Low levels of the Cornell potential for bottomonium, bounded by tangent power laws

In the continuum in three dimensions, H = −0.2∇² + V(r), in GeV and GeV⁻¹, for two quarks of mass 5, with V(r) = −0.6/r + 0.15r. A level (n,ℓ) has n radial nodes and angular momentum ℓ. Bound (0,0), (0,1), (1,1), (0,3), (2,0), (1,2), (0,4), (2,1) and (3,0), with errors relative to each level's kinetic energy.

Bounds are rounded outwards (lower ones down, upper ones up). Errors and gaps come from the printed numbers.

Here V′ = 0.6/r² + 0.15 is positive, and V″ = −1.2/r³. If V is a convex function of h(r), each tangent c + a h lies below V and bounds every level from below, by min–max. Concavity gives upper bounds. Any contact radius t is valid. The tables round the best t, and give the tangent's a and c, the level in the potential a h, and the bound that results. Errors are measured from the middle of the node count's intervals, in the last table.

For h = −1/r, rV″ + 2V′ = 0.3 is positive, so V is convex in h. Then a = 0.6 + 0.15t² and c = 0.3t. The Coulomb levels give E ≥ c − 1.25a²/N², with N = n + ℓ + 1. This is best where t³V′ = 0.6t + 0.15t³ equals 0.4N².
level | N | t | a | c | level of a h | lower | error
(0,0) | 1 | 0.61 | 0.6558 | 0.1830 | −0.5376 | −0.355 | 7.6%
(0,1) | 2 | 1.61 | 0.9888 | 0.4830 | −0.3055 | 0.177 | 15%
(1,1) | 3 | 2.4 | 1.464 | 0.7200 | −0.2977 | 0.422 | 38%
(0,3) | 4 | 3.1 | 2.0415 | 0.9300 | −0.3256 | 0.604 | 13%
(2,0) | 3 | 2.4 | 1.464 | 0.7200 | −0.2977 | 0.422 | 51%
(1,2) | 4 | 3.1 | 2.0415 | 0.9300 | −0.3256 | 0.604 | 35%
(0,4) | 5 | 3.7 | 2.6535 | 1.1100 | −0.3521 | 0.757 | 12%
(2,1) | 4 | 3.1 | 2.0415 | 0.9300 | −0.3256 | 0.604 | 51%
(3,0) | 4 | 3.1 | 2.0415 | 0.9300 | −0.3256 | 0.604 | 61%

For h = r², rV″ − V′ = −1.8/r² − 0.15 is negative, so V is concave in h. Then a = 0.3/t³ + 0.075/t and c = 0.075t − 0.9/t. The oscillator gives E ≤ c + M√(0.2a), with M = 4n + 2ℓ + 3. This is best where t³V′ = 0.6t + 0.15t³ equals 0.1M².
level | M | t | a | c | level of a h | upper | error
(0,0) | 3 | 1.13 | 0.274287 | −0.7117 | 0.7026 | −0.009 | 53%
(0,1) | 5 | 2 | 0.07500 | −0.3000 | 0.6124 | 0.313 | 26%
(1,1) | 9 | 3.4 | 0.02969 | −0.0097 | 0.6935 | 0.684 | 34%
(0,3) | 9 | 3.4 | 0.02969 | −0.0097 | 0.6935 | 0.684 | 9.9%
(2,0) | 11 | 4 | 0.023438 | 0.0750 | 0.7531 | 0.829 | 48%
(1,2) | 11 | 4 | 0.023438 | 0.0750 | 0.7531 | 0.829 | 24%
(0,4) | 11 | 4 | 0.023438 | 0.0750 | 0.7531 | 0.829 | 7.5%
(2,1) | 13 | 4.6 | 0.019386 | 0.1493 | 0.8095 | 0.959 | 33%
(3,0) | 15 | 5.1 | 0.016967 | 0.2060 | 0.8738 | 1.080 | 43%

For h = r, V″ = −1.2/r³ is negative, so V is concave in h. Then a = 0.6/t² + 0.15 and c = −1.2/t. By scaling, E ≤ c + 0.2ε(5a)^(2/3), where ε is a node-count bound for −∇² + r.
level | ε | t | a | c | level of a h | upper | error
(0,0) | 2.3382 | 1.01 | 0.73818 | −1.1881 | 1.1169 | −0.071 | 42%
(0,1) | 3.3613 | 1.94 | 0.30942 | −0.6186 | 0.8993 | 0.281 | 16%
(1,1) | 4.8845 | 3.2 | 0.20859 | −0.3750 | 1.0047 | 0.630 | 19%
(0,3) | 5.051 | 3.3 | 0.20510 | −0.3636 | 1.0273 | 0.664 | 4.1%
(2,0) | 5.5206 | 3.7 | 0.19383 | −0.3243 | 1.0813 | 0.757 | 31%
(1,2) | 5.6298 | 3.8 | 0.19155 | −0.3158 | 1.0940 | 0.779 | 11%
(0,4) | 5.7945 | 3.9 | 0.189448 | −0.30769 | 1.11777 | 0.8101 | 2.5%
(2,1) | 6.2077 | 4.3 | 0.18245 | −0.2791 | 1.1678 | 0.889 | 17%
(3,0) | 6.7868 | 4.7 | 0.177162 | −0.2553 | 1.2520 | 0.997 | 24%

A validated node count gives the true levels. They are shown with the gap between the best bounds above, the uncertified kinetic energy and mean radius, and the local power 1 + rV″/V′ there:
level | E between | envelope gap | ⟨T⟩ | ⟨r⟩ | power
(0,0) | −0.3118 and −0.3117 | 50% | 0.571 | 0.863 | −0.69
(0,1) | 0.2281 and 0.2282 | 31% | 0.331 | 1.86 | −0.07
(1,1) | 0.5604 and 0.5605 | 57% | 0.366 | 3.09 | 0.41
(0,3) | 0.6497 and 0.6498 | 17% | 0.347 | 3.32 | 0.47
(2,0) | 0.6298 and 0.6299 | 82% | 0.411 | 3.47 | 0.50
(1,2) | 0.7377 and 0.7378 | 46% | 0.382 | 3.73 | 0.55
(0,4) | 0.80079 and 0.80080 | 14% | 0.375 | 3.92 | 0.59
(2,1) | 0.8195 and 0.8196 | 68% | 0.419 | 4.13 | 0.62
(3,0) | 0.8845 and 0.8846 | 86% | 0.459 | 4.48 | 0.67

Of the eight steps between these levels in order of energy, the envelopes prove (0,0) < (0,1) and (0,1) < (1,1). Convexity in −1/r itself (Baumgartner–Grosse–Martin) puts (2,0) above (1,1), (1,2) above (0,3), (2,1) above (1,2) and (3,0) above (2,1), in fact by 0.069, 0.088, 0.082 and 0.065. Concavity in r² puts (1,1) below (0,3), (2,0) below (1,2) and (1,2) below (0,4), in fact by 0.089, 0.11 and 0.063.